Onsager's bound for 62 line charges in a round harmonic trap

62 classical line charges (or point vortices) move in a plane: 2 of kind A (charge q = 2, stiffness s = 1), 20 of kind B (charge q = 3, stiffness s = 2), 25 of kind C (charge q = 1, stiffness s = 4) and 15 of kind D (charge q = 1, stiffness s = 6). A pair at distance r has the energy −qq′ ln r, and the trap gives each particle qsρ²/2, where ρ is its distance from the centre. Enclose the lowest energy E₀.

Bounds are rounded outwards (lower ones down, upper ones up). Percentage gaps come from the printed bounds.

Onsager's idea is to smear each charge over a disc of radius a. By Newton's theorem that can only lower the repulsions, and it adds the self-energy q²(1/8 − ½ ln a). The result is a charged fluid, whose energy is convex in its density, so it can't lie below the fluid's equilibrium.

The fluid. A layer that encloses the charge y balances at ρ² = y/s, and adds (y/2)(1 − ln(y/s)) per unit charge, whose integral is y²(3/8 − ¼ ln(y/s)). Stiffer kinds lie inside, with empty gaps between them.
kind | y | ρ | energy
D | 0 to 15 | 0 to 1.581 | 32.8
C | 15 to 40 | 1.936 to 3.162 | −331.1
B | 40 to 100 | 4.472 to 7.071 | −5431.8
A | 100 to 104 | 10 to 10.198 | −739.5
The total is −6469.6.

Smearing also raises a particle's trap energy by (1/4)qsa². The two costs are least at a² = q/s, when the disc has the fluid's density, and then total q²(3/8 − ½ ln a). The table uses the unrounded a.
kind | a | cost each | cost in all
A | 1.4142 | 0.80685 | 1.6
B | 1.2247 | 2.4627 | 49.3
C | 0.5 | 0.72157 | 18.0
D | 0.4082 | 0.82294 | 12.3
Subtracting 81.2 gives E₀ ≥ −6550.8.

The best of 300 numerical descents gives −6550.8 ≤ E₀ ≤ −6538.9. Its particles lie at these ρ:
kind | fluid | crystal | 2a | median distance to the nearest particle of any kind
A | 10.00–10.20 | 2 at 9.98 | 2.83 | 4.21
B | 4.47–7.07 | 6 at 5.41–5.49, 6 at 5.65–5.77, 4 at 6.17, 4 at 6.33 | 2.45 | 1.95
C | 1.94–3.16 | 12 at 2.25–2.37, 13 at 2.73–2.86 | 1.00 | 0.82
D | 0.00–1.58 | 4 at 0.50–0.52, 11 at 1.16–1.30 | 0.82 | 0.68

Overlapping discs account for 7.6% of the gap (uncertified, from unrounded values): 20 BB pairs within 2.45, the closest at 1.90 (6.8%); 25 CC pairs within 1.00, the closest at 0.76 (0.6%) and 23 DD pairs within 0.82, the closest at 0.67 (0.2%). The rest is the smeared crystal's energy above the fluid's. Relative to Σq² = 228, the gap is 5.2%. Other shapes, each at its best size, do no better:
smearing | lower bound | gap
hollow rings | −6561.8 | 10%
Gaussian clouds | −6555.2 | 7.1%
discs of one radius, 0.852 | −6573.3 | 15%